Random springs in a harmonic square lattice with diagonals: the zero-point energy

Atoms of mass 1 on the infinite square lattice with diagonals (both diagonals of every square are bonds) have one displacement x each. A site has 4 side bonds and 4 diagonal bonds. A bond costs ½K(x_i − x_j)², with K = 1 (side) and 1 (diagonal). Independently, with probability 1/4, each side bond has its stiffness multiplied by 4.
Bound the quantum ground-state energy per atom, e, with ħ = 1.

Bounds and ranges, including those in percent, are rounded outwards (lower ends down, upper ends up). Gaps and other percentages come from the printed bounds.

Let ξ = 1 or 4 be the factor on a side bond's stiffness, so that ξ_k = ⟨ξᵏ⟩ = 7/4, 19/4, 67/4, 259/4. With D the force-constant matrix in mass-weighted coordinates, e = ½ tr √D per atom. This is 1.37928 to 1.37931 if every ξ = 1, and 2.16427 to 2.16433 if every ξ = 4. It is jointly concave in the ξ's and, as a trace norm, jointly convex in their square roots. By Jensen's inequality, the uniform crystal with ξ = 7/4 gives e ≤ 1.6137, and that with ξ = 25/16 = ⟨√ξ⟩² gives e ≥ 1.5586. Raising one ξ lowers D^(−1/2), and with it the slope of e in any other, so e is also concave in the probability. Two pure domains thus give e ≥ 3/4 × 1.37928 + 1/4 × 2.16427 ≥ 1.5755.

At most μ₀ = 1 mode per atom can have ω > 0. The moments μ_k = tr Dᵏ per atom are sums over closed walks on the springs. Staying on one has the weight K(1/m_i + 1/m_j), and stepping to another at the same atom ±K/m. Using one side bond j times brings a factor ξ_j:
μ₁ = 4 + 4ξ₁ = 11
μ₂ = 20 + 32ξ₁ + 8ξ₂ + 12ξ₁² = 603/4
μ₃ = 112 + 240ξ₁ + 96ξ₂ + 120ξ₁² + 16ξ₃ + 72ξ₁ξ₂ + 24ξ₁³ = 18805/8
μ₄ = 676 + 1792ξ₁ + 896ξ₂ + 1168ξ₁² + 256ξ₃ + 1024ξ₁ξ₂ + 128ξ₁³ + 32ξ₄ + 192ξ₁ξ₃ + 108ξ₂² + 312ξ₁²ξ₂ + 32ξ₁⁴ = 80213/2

Now 2e sums ω over the modes, and μ_k sums ω²ᵏ. By Hölder's inequality, e ≤ ½√(μ₀μ₁) ≤ 1.6584 and e ≥ ½√(μ₁³/μ₂) ≥ 1.4856. Polynomials that are nonnegative for ω ≥ 0 and have no odd power beyond ω, summed over the modes, do better:
(ω − 3)²(ω − 4)²(ω² + 14ω + 61) = ω⁶ − 62ω⁴ + 2245ω² − 8232ω + 8784 ≥ 0, so 16464e ≤ 8784μ₀ + 2245μ₁ − 62μ₂ + μ₃, or e ≤ 1.6086.
ω(ω − 3)²(ω − 4)²(61ω³ + 854ω² + 4309ω + 8232) = 61ω⁸ − 3194ω⁶ + 64621ω⁴ − 762480ω² + 1185408ω ≥ 0, so 2370816e ≥ 762480μ₁ − 64621μ₂ + 3194μ₃ − 61μ₄, or e ≥ 1.5636.

Such polynomials with n double roots need the moments up to μ_2n, and the best roots are Gauss nodes. The moments are exact, from an expansion in the fluctuations of ξ with the listed number of terms.
n | μ_2n/μ_(2n−1) | terms | e ≥ | e ≤ | gap/upper bound | seconds from n − 1 to n
2 | 17.1 | 155 | 1.569 | 1.607 | 2.4% | 0.004
3 | 19.1 | 1283 | 1.5836 | 1.5988 | 0.95% | 0.01
4 | 20.4 | 10072 | 1.5892 | 1.5965 | 0.46% | 0.05
5 | 21.3 | 76276 | 1.5915 | 1.5957 | 0.26% | 0.5
6 | 22.0 | 566684 | 1.59267 | 1.59522 | 0.16% | 5
In all, 1.59267 ≤ e ≤ 1.59522.

The random mixture lies 1.0% to 1.3% above two pure domains. At other probabilities, with n = 5:
probability | μ₁ | μ₂ | e ≥ | e ≤ | excess over domains
0.1 | 9.2 | 101.88 | 1.4642 | 1.4680 | 0.4% to 0.8%
0.5 | 14 | 243 | 1.7935 | 1.7977 | 1.2% to 1.5%
0.75 | 17 | 348.75 | 1.9833 | 1.9873 | 0.7% to 1.0%
0.9 | 18.8 | 418.68 | 2.0916 | 2.0954 | 0.2% to 0.5%